Thermal magnetization of the spin-½ anisotropic XY antiferromagnet in a field on the quartz net with two types of bond at T = 8

The infinite quartz net has sites A, B and C in each cell (x,y,z). With a bare letter meaning cell 0, the bonds of type 1 are the translates of A–B(−1,0,0), A–C(−1,0,−1) and B–C; those of type 2 are the translates of A–B, A–C(0,−1,−1) and B–C(0,−1,0). Each site has Pauli matrices X, Y, Z, and H is the sum of 2 XᵢXⱼ + YᵢYⱼ over bonds of type 1, XᵢXⱼ + (1/2) YᵢYⱼ over bonds of type 2 and −2 Zᵢ over sites. Bound ⟨Z₁⟩, where spin 1 is on A, in any equilibrium state at temperature T = 8 that has all of H's symmetries.

Bounds are rounded outwards (lower ones down, upper ones up), unless marked "about". Gaps come from the printed numbers.

In equilibrium no local operator a can lower the free energy, which gives the energy–entropy balance ⟨a†[H,a]⟩/T ≥ ⟨a†a⟩ ln(⟨a†a⟩/⟨aa†⟩). The right side is convex, and so at least its tangent (1 + t)⟨a†a⟩ − c⟨aa†⟩ whenever c ≥ eᵗ.

Number the nearby sites 2 = B(−1,0,0), 3 = C(−1,0,−1), 4 = B, 5 = C(0,−1,−1), 6 = C(−1,0,0), 7 = A(−1,0,0), 8 = C(−1,−1,0). Then [H, X₁] = −2iZ₁Y₂ − 2iZ₁Y₃ − iZ₁Y₄ − iZ₁Y₅ − 4iY₁ and [H, Z₁] = −4iY₁X₂ + 2iX₁Y₂ − 4iY₁X₃ + 2iX₁Y₃ − 2iY₁X₄ + iX₁Y₄ − 2iY₁X₅ + iX₁Y₅, and so on. Symmetry, with complex conjugation, reduces the averages needed below to m₁ = ⟨Z₁⟩, m₂ = ⟨X₁X₂⟩, m₃ = ⟨Y₁Y₂⟩, m₄ = ⟨Y₁Y₄⟩, m₅ = ⟨X₁X₄⟩, m₆ = ⟨Z₁Z₂⟩, m₇ = ⟨Z₁Y₂Y₃⟩, m₈ = ⟨Z₁Y₂Y₄⟩, m₉ = ⟨Z₁Y₂Y₅⟩, m₁₀ = ⟨Z₁X₂X₃⟩, m₁₁ = ⟨Z₁X₂X₄⟩ and m₁₂ = ⟨Z₁X₂X₅⟩. Each inequality is scaled to whole numbers.

For a lower bound:
a = X₂ + iY₂ has ⟨a†a⟩ = 2 − 2m₁, ⟨aa†⟩ = 2 + 2m₁ and ⟨a†[H,a]⟩ = −8 + 8m₁ − 8m₂ − 4m₃ − 2m₄ − 4m₅, and with t = 1/4, c = 9/7 gives −26 + 170m₁ − 28m₂ − 14m₃ − 7m₄ − 14m₅ ≥ 0.
As no m exceeds 1 in size, m₁ ≥ −37/170, about −0.218.

For an upper bound:
a = X₂ − iY₂ − X₁ + iY₁ has ⟨a†a⟩ = 4 + 4m₁ − 2m₂ − 2m₃, ⟨aa†⟩ = 4 − 4m₁ − 2m₂ − 2m₃ and ⟨a†[H,a]⟩ = 16 + 4m₁ − 24m₂ − 16m₃ − 4m₄ − 8m₅ − 12m₆ − 4m₇ − 2m₈ − 2m₉ − 8m₁₀ − 4m₁₁ − 4m₁₂, and with t = 1/2, c = 5/3 gives 32 − 146m₁ − 40m₂ − 28m₃ − 6m₄ − 12m₅ − 18m₆ − 6m₇ − 3m₈ − 3m₉ − 12m₁₀ − 6m₁₁ − 6m₁₂ ≥ 0.
a = X₂ − iY₂ + X₁ − iY₁ has ⟨a†a⟩ = 4 + 4m₁ + 2m₂ + 2m₃, ⟨aa†⟩ = 4 − 4m₁ + 2m₂ + 2m₃ and ⟨a†[H,a]⟩ = 16 + 28m₁ − 8m₂ − 4m₄ − 8m₅ + 12m₆ + 4m₇ + 2m₈ + 2m₉ + 8m₁₀ + 4m₁₁ + 4m₁₂, and with t = 3/2, c = 9/2 gives 40 − 98m₁ + 12m₂ + 16m₃ − 2m₄ − 4m₅ + 6m₆ + 2m₇ + m₈ + m₉ + 4m₁₀ + 2m₁₁ + 2m₁₂ ≥ 0.
Added with weights 1, 3, these make 152 − 440m₁ − 4m₂ + 20m₃ − 12m₄ − 24m₅ ≥ 0. As no m exceeds 1 in size, m₁ ≤ 53/110, about 0.482.

Imposing this for every a on k connected sites, at 12 equally spaced t up to ±1.1, with stationarity and positive density matrices on k + 1 sites, is a semidefinite program. Gaps are relative to the last interval's midpoint, 0.222.
k | shapes of k sites | unknown averages | m₁ ≥ | m₁ ≤ | gap | time
1 | 1 | 7 | −0.145 | 0.437 | 262% | 0.09 s
2 | 2 | 43 | 0.121 | 0.317 | 88% | 0.4 s
3 | 4 | 471 | 0.154 | 0.289 | 61% | 14 s

At k = 3, the range is [−0.977, 0.977] without the balance inequalities, [0.151, 0.502] with only the negative t, [0.138, 0.289] with only the positive t, and [0.149, 0.295] with four t up to ±0.9. Leaving out stationarity gives [0.152, 0.291]. At other temperatures, with the t spaced to suit, it is [0.058, 0.067] at T = 32, [0.104, 0.139] at T = 16, [0.126, 0.511] at T = 4 and [0.073, 0.681] at T = 2.